Bottom of the lowest band, from local energies, in a monoclinic lattice with space group P2

A particle in the infinite continuum has H = −∇² + V, where

V = −0.3 C₁ − 0.3 C₂ − 0.2 C₃ − 0.2 C₄
C₁ = cos y
C₂ = sin y
C₃ = cos x cos y
C₄ = cos z

The coordinates are the phases bᵢ·r of the cell's reciprocal basis, so ∇² = ∂x² + 0.5∂x∂z + 0.75∂y² + 2∂z², with energies in units of ħ²b₁²/2m. Reciprocal vectors G = (h, j, l) have integer entries, and |G|² = h² + 0.5hl + 0.75j² + 2l². Bound the least energy E₀, which is measured from V's mean.

Bounds are rounded outwards (lower ones down, upper ones up). Percentages come from the printed numbers.

Term by term V ≥ −(0.3×1 + 0.3×1 + 0.2×1 + 0.2×1) = −1, and subdividing the cell proves V ≥ v = −0.784. To improve on E₀ ≥ −0.784, write H = (∇ + ∇S)†·(∇ + ∇S) + ε, with S real and periodic. Here ε = V + ∇²S − |∇S|² is the local energy of exp(−S). The first term is nonnegative and annihilates exp(−S), so min ε ≤ E₀ ≤ max ε (Barta).

Build S from C₁, C₂, C₃ and C₄. Each symmetrized wave C below has −∇²C = tC, so its coefficient in ∇Cᵢ·∇Cⱼ is that in CᵢCⱼ times (tᵢ + tⱼ − t)/2.

wave | t | size at most
C₁ | 0.75 | 1
C₂ | 0.75 | 1
C₃ | 1.75 | 1
C₄ | 2 | 1
C₅ = cos x | 1 | 1
C₆ = cos y cos z | 2.75 | 1
C₇ = sin y cos z | 2.75 | 1
C₈ = cos 2y | 3 | 1
C₉ = sin 2y | 3 | 1
C₁₀ = cos(x − z) cos y | 3.25 | 1
C₁₁ = cos 2x | 4 | 1
C₁₂ = cos x cos 2y | 4 | 1
C₁₃ = cos x sin 2y | 4 | 1
C₁₄ = cos(x + z) cos y | 4.25 | 1
C₁₅ = cos 2x cos 2y | 7 | 1
C₁₆ = cos 2z | 8 | 1

C₁² = 1/2 + (1/2) C₈, so |∇C₁|² = 3/8 − (3/8) C₈
C₁C₂ = (1/2) C₉, so ∇C₁·∇C₂ = −(3/8) C₉
C₁C₃ = (1/2) C₅ + (1/2) C₁₂, so ∇C₁·∇C₃ = (3/8) C₅ − (3/8) C₁₂
C₁C₄ = C₆, so ∇C₁·∇C₄ = 0
C₂² = 1/2 − (1/2) C₈, so |∇C₂|² = 3/8 + (3/8) C₈
C₂C₃ = (1/2) C₁₃, so ∇C₂·∇C₃ = −(3/8) C₁₃
C₂C₄ = C₇, so ∇C₂·∇C₄ = 0
C₃² = 1/4 + (1/4) C₈ + (1/4) C₁₁ + (1/4) C₁₅, so |∇C₃|² = 7/16 + (1/16) C₈ − (1/16) C₁₁ − (7/16) C₁₅
C₃C₄ = (1/2) C₁₀ + (1/2) C₁₄, so ∇C₃·∇C₄ = (1/8) C₁₀ − (1/8) C₁₄
C₄² = 1/2 + (1/2) C₁₆, so |∇C₄|² = 1 − C₁₆

For S = s₁C₁ + s₂C₂ + s₃C₃ + s₄C₄, ε has mean −0.375 s₁² − 0.375 s₂² − 0.4375 s₃² − s₄², and its terms include C₁ times −0.3 − 0.75 s₁, C₂ times −0.3 − 0.75 s₂, C₃ times −0.2 − 1.75 s₃ and C₄ times −0.2 − 2 s₄.

The coefficients −0.4, −0.4, −4/35 and −0.1 would make ∇²S cancel V. Tuned for a term-by-term estimate, S = −0.4 C₁ − 0.4 C₂ − 0.11 C₃ − 0.1 C₄ gives
ε = −0.13529375 − 0.0075 C₃ − 0.033 C₅ − 0.00075625 C₈ + 0.12 C₉ − 0.00275 C₁₀ + 0.00075625 C₁₁ + 0.033 C₁₂ + 0.033 C₁₃ + 0.00275 C₁₄ + 0.00529375 C₁₅ + 0.01 C₁₆.
The waves add up to at most 0.2489 in size, so E₀ ≥ −0.385.

Tuned for the true minimum, S = −0.24 C₁ − 0.27 C₂ − 0.11 C₃ − 0.096 C₄ gives
ε = −0.06344725 − 0.12 C₁ − 0.0975 C₂ − 0.0075 C₃ − 0.008 C₄ − 0.0198 C₅ − 0.00649375 C₈ + 0.0486 C₉ − 0.00264 C₁₀ + 0.00075625 C₁₁ + 0.0198 C₁₂ + 0.022275 C₁₃ + 0.00264 C₁₄ + 0.00529375 C₁₅ + 0.009216 C₁₆.
At (π/2, 0, π/2), ε ≈ −0.210, and subdivision proves −0.213 ≤ ε ≤ 0.17 everywhere.

Since min ε is concave in S, it can be maximized numerically, and then proved by subdivision. The listed waves join S in order of their terms' sizes in the last ε above. The shortfall is measured from the upper end of −0.12302 ≤ E₀ ≤ −0.12301, which Ritz's method and a Schur complement give in 521 fully symmetric functions (the ground state is positive, so it has that symmetry).

waves in S | rounded coefficients of C₁, C₂, C₃, C₄ | E₀ ≥ | relative shortfall | time
C₁, C₂, C₃ and C₄ | −0.24, −0.27, −0.11, −0.096 | −0.212 | 72% | 52 ms
+ C₉, C₁₃ | −0.31, −0.33, −0.12, −0.096 | −0.181 | 47% | 0.1 s
+ C₅, C₁₂, C₁₆ | −0.35, −0.34, −0.11, −0.100 | −0.143 | 16% | 0.2 s
+ C₆, C₇, C₈, C₁₀, C₁₁, C₁₄, C₁₅ | −0.34, −0.34, −0.11, −0.100 | −0.139 | 13% | 0.4 s
+ 16 more from the previous row's ε | −0.37, −0.37, −0.11, −0.100 | −0.1263 | 2.7% | 1.4 s

Second-order perturbation theory gives −0.3²×(1/2)/0.75 − 0.3²×(1/2)/0.75 − 0.2²×(1/4)/1.75 − 0.2²×(1/2)/2 ≈ −0.1357, which is provably too low, by about 10% of |E₀|.

Scale V by λ, and compare the first row's bound and relative shortfall with those of the Schur complement on the 7 functions of least t, which lowers λV among the rest to a floor proved afresh for each λ. Barta's bounds use the unrounded coefficients.

λ | E₀ at most | floor of λV | rounded coefficients in S | Barta | Schur
0.25 | −0.0084202 | −0.196 | −0.088, −0.093, −0.030, −0.025 | −0.01930 (129%) | −0.0084217 (0.018%)
1 | −0.12301 | −0.784 | −0.24, −0.27, −0.11, −0.096 | −0.212 (72%) | −0.1243 (1.0%)
4 | −1.21 | −3.14 | −0.53, −0.61, −0.34, −0.31 | −1.56 (29%) | −1.62 (34%)
16 | −8.04 | −12.6 | −1.0, −1.3, −0.88, −0.74 | −8.77 (9.1%) | −12.71 (58%)

Barta's bound is the higher only at λ = 4 and 16.